Local-energy lower bounds in the M = 0⁺ sector of a two-dimensional D⁻ centre with masses 2 : 1

Particles 1 and 2 are electrons from different bands, with masses 2 and 1, and 3 is a fixed donor. They move in a continuous plane with parabolic bands and 1/r potentials. With ħ = e²/ε = 1,
H = p₁²/4 + p₂²/2 − 1/r₁ − 1/r₂ + 1/r₁₂,
where r₁ and r₂ are measured from particle 3.
The M = 0⁺ sector has angular momentum 0 and even parity under reflection. Its continuum starts at E∞ = −4, the 1s energy of the neutral donor (1, 3). Bound the bottom E₁ of its spectrum from below without knowing any higher level, with gaps relative to |E∞|.

Bounds and the final range are rounded outwards (lower ends down, upper ends up). Gaps come from the printed numbers.

Barta's inequality. Take φ = exp(−S), which needn't be normalizable. Writing ψ = φf gives ⟨H⟩ = ∫ |φ|² Σᵢ|∇ᵢf|²/(2mᵢ) + ⟨Hφ/φ⟩, so E₁ is at least the infimum of the local energy Hφ/φ = V + Σᵢ(ΔᵢS − |∇ᵢS|²)/(2mᵢ). The poles of the potential V cancel if S's slope in each distance is exactly that pair's reduced mass times its attraction, divided by ½ (in a plane), here 2 × 1/0.5, 1 × 1/0.5 and −(2/3) × 1/0.5. That gives S₀ = 4r₁ + 2r₂ − (4/3)r₁₂ and, with θᵢ the angle at particle i,
Hφ/φ = −22/3 + (8/3) cos θ₁ + (8/3) cos θ₂.
This is least on a straight line, since a stationary triangle would need all three cosines' coefficients to share a strict sign. With particle 1, 2 or 3 in the middle it is −22/3, −22/3 or −2, so E₁ ≥ −22/3. Dropping the repulsion gives −6, which is better. From above, 126 Hylleraas terms give E₁ ≤ −4.00039.

Cubic corrections. Take S = S₀ + P/(ℓ² + r₁² + r₂²) with ℓ = 0.9, where the cubic P leaves those slopes unchanged wherever two particles meet. Hφ/φ is concave in P, so the best P solves a convex problem. Its terms were dropped one at a time, always the one least missed on a sample of triangles. The table admits them in the reverse order, and gives the best bound so far:
term added | E₁ ≥ | gap/|E∞|
r₁₂² | −22/3 | 0.83
r₂(r₁² − r₁₂²) | −22/3 | 0.83
r₁³ | −6.98 | 0.74
r₂³ | −5.8 | 0.45
r₁(r₂² − r₁₂²) | −5.24 | 0.31
r₁₂³ | −5.16 | 0.29
[r₁r₂(r₁ + r₂ − r₁₂) + r₁₂(r₁² + r₂²)/2] | −4.916 | 0.23
r₂² | −4.881 | 0.22
r₁² | −4.857 | 0.21
r₁₂(r₁² − r₂²) | −4.852 | 0.21
With all the terms, ℓ = 0.07 gives −5.77, ℓ = 0.2 gives −5.34, ℓ = 0.4 gives −5.05 and ℓ = 2 gives −5.17.

Certificates. Clearing denominators turns Hφ/φ − E into a polynomial of degree 11, and its Bernstein coefficients are checked to be nonnegative on boxes of size and shape that cover all triangles, however large. With P's coefficients rounded, which can cost a little,
P = 0.66r₁₂² − 1.7r₁³ − 1.2r₂³ − 0.82r₂(r₁² − r₁₂²) proves E₁ ≥ −5.81;
P = 0.75r₁₂² − 0.97r₁³ − 0.77r₂³ − 0.19r₁(r₂² − r₁₂²) − 0.39r₂(r₁² − r₁₂²) proves E₁ ≥ −5.26;
P = 0.152r₂² + 0.659r₁₂² − 1.83r₁³ − 1.6r₂³ − 0.767r₁₂³ − 1.03r₁(r₂² − r₁₂²) − 1.25r₂(r₁² − r₁₂²) + 1.47[r₁r₂(r₁ + r₂ − r₁₂) + r₁₂(r₁² + r₂²)/2] proves E₁ ≥ −4.892. On a few triangles, the local energy of S₀ compares as follows with that for the last P, whose three parts use the unrounded slopes:
r₁, r₂, r₁₂ | Hφ/φ for S₀ | S's three slopes | V | terms linear in S | quadratic term | Hφ/φ
0.3, 0.6, 0.6 | −4.33 | 3.80, 1.32, −0.302 | −3.333 | 3.156 | −4.061 | −4.238
0.3, 1.5, 1.2 | −7.33 | 4.06, 0.316, 0.117 | −3.17 | 3.49 | −3.99 | −3.67
0.6, 0.3, 0.3 | −7.33 | 2.88, 1.99, −0.659 | −1.667 | 3.113 | −4.736 | −3.290
0.6, 0.9, 1.2 | −3.17 | 3.46, 1.14, −0.0619 | −1.94 | 0.81 | −3.51 | −4.64
0.6, 3, 3 | −4.45 | 4.17, 0.290, 0.0124 | −1.67 | 1.66 | −4.40 | −4.41
0.9, 1.2, 1.5 | −3.60 | 3.19, 1.02, 0.0219 | −1.278 | 0.272 | −3.098 | −4.104
1.5, 0.6, 1.2 | −5.70 | 2.04, 2.22, −0.0551 | −1.50 | 1.90 | −3.49 | −3.09
1.8, 2.4, 3 | −3.60 | 3.16, 0.930, −0.0455 | −0.639 | 0.005 | −2.857 | −3.491

What holds the cubic bound down at ℓ = 0.9. The dual optimum (uncertified) is a distribution over the triangles where Hφ/φ is least. Each row merges nearby triangles and shows the heaviest:
weight | r₁, r₂, r₁₂
46% | 0.43, 0.79, 1.13
17% | 0.181, 0.181, ≈ 0 (flat)
16% | ≈ 0, 0.579, 0.579 (flat)
9% | infinitely large, as 1.00 : 1.00 : ≈ 0 (flat)
7% | infinitely large, as 1.00 : ≈ 0 : 1.00 (flat)
4% | infinitely large, as ≈ 0 : 1.00 : 1.00 (flat)
1% | all others

Higher degrees. Take S = S₀ + P/(ℓ² + r₁² + r₂²)ⁿ, with P of degree 2n + 1 and ℓ from a coarse scan:
n | coefficients | ℓ | E₁ ≥ | gap/|E∞| | seconds
1 | 10 | 0.9 | −4.852 | 0.21 | 0.6
2 | 40 | 0.6 | −4.0913 | 0.023 | 4
3 | 98 | 0.6 | −4.0148 | 0.0036 | 50
So −4.0148 ≤ E₁ ≤ −4.00039. The binding energy lies between 0.00039 and 0.01480.